Anharmonic zero-point energy of triplet CCO

In dimensionless normal coordinates q ∈ ℝ⁴, without rotational and Coriolis terms, model triplet CCO by H = Σωᵢ(pᵢ² + qᵢ²)/2 + V₃ + V₄ + 0.5Σqᵢ⁶, with pᵢ = −i∂ᵢ. In cm⁻¹, ω₁ = 2033 (C–O stretch), ω₂ = 1105 (C–C stretch), ω₃ = 386 (bend) and ω₄ = 386 (bend), and

V₃ = −85q₁³ − 160q₁²q₂ + 81q₁q₂² + 98(q₁q₃² + q₁q₄²) − 55q₂³ + 99(q₂q₃² + q₂q₄²),
V₄ = 8.4q₁⁴ + 13q₁²q₂² − 42(q₁²q₃² + q₁²q₄²) − 8.2q₁q₂³ + 3.3q₂⁴ − 16(q₂²q₃² + q₂²q₄²) + 9.2(q₃⁴ + q₄⁴) + 18q₃²q₄².

These are the leading terms, rounded, of a fit to B3LYP/def2-TZVPP gradients, and the sextic wall is added by hand. Bound the lowest eigenvalue E. All claims are about this model, not about experiment.

Bounds, including any figure marked "at least", are rounded outwards (lower ones down, upper ones up), and the threshold for t is rounded up. Widths and percentages come from the printed numbers.

The wall is needed. Without it, the potential along q = t(0, −1, 1, 0) is 745.5t² − 44t³ − 3.5t⁴, negative beyond t = 9.61, so a wave packet moved out there has arbitrarily low energy.

The harmonic ground state has energy 1955, plus ¾(8.4 + 3.3 + 18.4) + ¼(13 − 84 − 32 + 18) = 1.325 from V₄ and 3.75 from the wall. So E ≤ 1960.075. At second order, V₃'s mean slopes lower this by 11²/4066 + 63.5²/2210 = 1.854, and its three-quantum states by 7.520 (1.305 from q₂q₃²). The result, 1950.701, is no bound.

For polynomials Wᵢ(q), ‖(∂ᵢ + Wᵢ)ψ‖² ≥ 0 says that pᵢ² ≥ ∂ᵢWᵢ − Wᵢ². So E ≥ L if the potential plus Σωᵢ(∂ᵢWᵢ − Wᵢ²)/2 − L is a sum of squares. A semidefinite program finds W and Gram matrices of sizes 16, 8, 8 and 3, which are then made exact and checked. The slack is the distance from L to the best upper bound, 1950.38, relative to the 9.70 by which the harmonic state lies above that.

terms in Wᵢ | coefficients | L | slack | time
linear | 8 | 1123.2 | 8530% | 100 ms
linear, and qᵢ², qᵢ³ | 14 | 1680.0 | 2790% | 100 ms
any quadratic (without qᵢ³) | 22 | 1675.9 | 2830% | 200 ms
cubic in qᵢ and one other mode | 42 | 1948.2 | 22% | 100 ms
any cubic | 48 | 1948.3 | 21% | 200 ms

Ritz's method gives E ≤ 1957.93 with up to 2 quanta (15 states), 1950.45 with up to 4 quanta (70 states), 1950.39 with up to 6 quanta (210 states) and 1950.38 with up to 14 quanta (3060 states).

The last certificate's largest terms are

W₁ ≈ 0.995q₁ − 0.064q₁q₂ − 0.042q₁² + 0.034q₃² + 0.034q₄²
W₂ ≈ 1.001q₂ − 0.067 − 0.049q₂² + 0.047q₃² + 0.047q₄²
W₃ ≈ 1.002q₃ + 0.118q₂q₃ + 0.077q₁q₃ − 0.042q₁²q₃ + 0.02q₃³
W₄ ≈ 1.002q₄ + 0.118q₂q₄ + 0.077q₁q₄ − 0.042q₁²q₄ + 0.02q₄³

To first order, 99q₂q₃² calls for 2·99/1877 = 0.11 as the coefficient of q₂q₃ in W₃; the optimum has 0.12. The dual program is a relaxation: it minimizes the energy over moments of q that obey just these inequalities. The next table gives the fall in L when one Wᵢ alone is kept linear, and uncertified moments for linear W / cubic W / the best Ritz state.

mode | loss | ⟨q⟩ | ⟨q²⟩ | ⟨q⁴⟩
1 (2033) | 230 | −0.140 / −0.005 / −0.005 | 0.878 / 0.510 / 0.508 | 16.20 / 0.78 / 0.77
2 (1105) | 58 | −0.059 / 0.059 / 0.058 | 0.825 / 0.515 / 0.513 | 13.57 / 0.79 / 0.79
3 (386) | 3.0 | 0 | 1.017 / 0.495 / 0.492 | 20.72 / 0.75 / 0.72
4 (386) | 3.0 | 0 | 1.017 / 0.495 / 0.492 | 20.72 / 0.75 / 0.72

Of the first row's slack, the second row (one-mode terms) removes 67%, and the fourth (those and pairs of modes) 99.74%. For this model of triplet CCO, 1948.3 ≤ E ≤ 1950.38, a width of 0.11% of E. The harmonic value 1955 is too high by at least 4.6, and the second-order one is too high by at least 0.32. With the wall raised from 0.5, the same methods give [1953.0, 1957.6] (width 4.6) at 1.5 and [1967, 1980] (width 13) at 5.

Gaps and ratios use the printed bounds unless stated. Intermediate decimals and uncertified values are each rounded from full precision. The final lower bound is the row 'any cubic', and needs its whole certificate, not just the terms printed.